A moment hierarchy for Mn₂₅ as a 5×5 grid

All 25 sites are Mn²⁺ (s = 5/2). H = Σ J Sᵢ·Sⱼ over 40 bonds (model values, cm⁻¹):
J = 4 on the path 1–2–…–5, the path 6–7–…–10, the path 11–12–…–15, the path 16–17–…–20, the path 21–22–…–25, 1–6, 2–7, 3–8, 4–9, 5–10, 6–11, 7–12, 8–13, 9–14, 10–15, 11–16, 12–17, 13–18, 14–19, 15–20, 16–21, 17–22, 18–23, 19–24, 20–25
It has 2.8×10¹⁹ states and 8 site symmetries. Enclose its ground-state energy E₀.

Bounds are rounded outwards (lower ones down, upper ones up). Gaps and percentages come from the printed bounds.

Luttinger–Tisza. As a matrix, J + diag(μ) ⪰ 0 for μ = 8 on {1,5,21,25}, 12 on {2,3,4,6,10,11,15,16,20,22,23,24} and 16 on {7,8,9,12,13,14,17,18,19}. Then H + ½Σ μSᵢ² is a sum of squares, and E₀ ≥ −½Σ μ s(s+1) = −½(4×8×8.75 + 12×12×8.75 + 9×16×8.75) ≥ −1400.0. With s² instead, unentangled states have ⟨H⟩ ≥ −1000.0.

Or split H into solvable pieces and their symmetry images, and add up the minima. S(A) sums the spins on the sites A:
  4 S₈·S(3,7,9,13) ≥ −4×(5/2)×(10 + 1) = −110; likewise S₁₂·S(7,11,13,17), S₁₄·S(9,13,15,19) and S₁₈·S(13,17,19,23)
  4 S₂·S(1,3,7) ≥ −4×(5/2)×(15/2 + 1) = −85 [8 images]
So E₀ ≥ −4×110 − 8×85 = −1120. Luttinger–Tisza's optimum would make 4 S₈·S(3,7,9,13) ≈ −140, below its minimum.

Matrix-product states of spin 5/2 keeping 10, 30, 100 and 300 multiplets (160 s) certify E₀ ≤ −1073.5, −1084.5, −1087.3 and −1087.6. From below, minimize ⟨H⟩ over moments that obey ⟨O†O⟩ ≥ 0 for O in a growing span of operators, and two commutator conditions that any ground state meets. Quadratics are Sᵢ·Sⱼ, Sᵢ×Sⱼ and the symmetric traceless tensors SᵢᵃSⱼᵇ (also with i = j). Gaps are relative to the best trial energy, −1087.6:
  the identity and the 25 spins, which is Luttinger–Tisza with the best μ (49 moments, <0.1 s): E₀ ≥ −1400.0, gap 29%
  + quadratics on the 40 bonds (512 moments, 0.7 s): E₀ ≥ −1096.4, gap 0.81%
  + quadratics on 102 pairs within distance 2 (1991 moments, 11 s): E₀ ≥ −1091.3, gap 0.34%
  + ⟨[H, Sᵢ·Sⱼ×Sₖ]⟩ = 0 on connected sites (1991 moments, 11 s): no gain at this precision
  + ⟨[O†, [H, O]]⟩ ≥ 0 on bonds (1991 moments, 13 s): no gain at this precision
So −43.66 ≤ E₀/25 ≤ −43.50. Entanglement gains at least −1000 + 1087.6 = 87.6 cm⁻¹, and the enclosure's width, 3.7, is 4.2% of that.

The quadratics gain 308.7 in reaching −1091.3. That bound falls to −1116.9 (8% of the gain lost) without Sᵢ·Sⱼ, falls to −1319.5 (74% of the gain lost) without Sᵢ×Sⱼ and barely changes without the tensors.

Uncertified mean ⟨Sᵢ·Sⱼ⟩ in the last relaxation (trial state in brackets), for 68 of the 300 pairs:
  distance 1: −7.16 (−7.12) on 8 pairs like 1–2, −6.83 (−6.81) on 8 pairs like 2–3, −6.74 (−6.74) on 8 pairs like 2–7, −6.82 (−6.79) on 4 pairs like 3–8, −6.63 (−6.60) on 8 pairs like 7–8, −6.66 (−6.63) on 4 pairs like 8–13
  distance 2: 5.88 (5.88) on 8 pairs like 1–3
  distance 3: −5.55 (−5.55) on 8 pairs like 1–4
  distance 4: 5.40 (5.42) on 4 pairs like 1–5
  distance 5: −5.37 (−5.37) on 8 pairs like 1–10
The pieces' gap of 3.0% arises as the trial state's unrounded correlations give 4 S₈·S(3,7,9,13) ≈ −106.5 against −110 and 4 S₂·S(1,3,7) ≈ −82.7 against −85.

With ⟨H⟩ at most the trial energy, quadratics and commutators certify that in any ground state ⟨Sᵢ·Sⱼ⟩, averaged over the 8 pairs like 7–8, is in [−6.73, −6.45], below the unentangled limit −6.25. Likewise 4.7 ≤ S(S+1) ≤ 20.7, so the total spin is between 5/2 and 7/2. As no loop is frustrated, Lieb–Mattis does better, and gives exactly 5/2.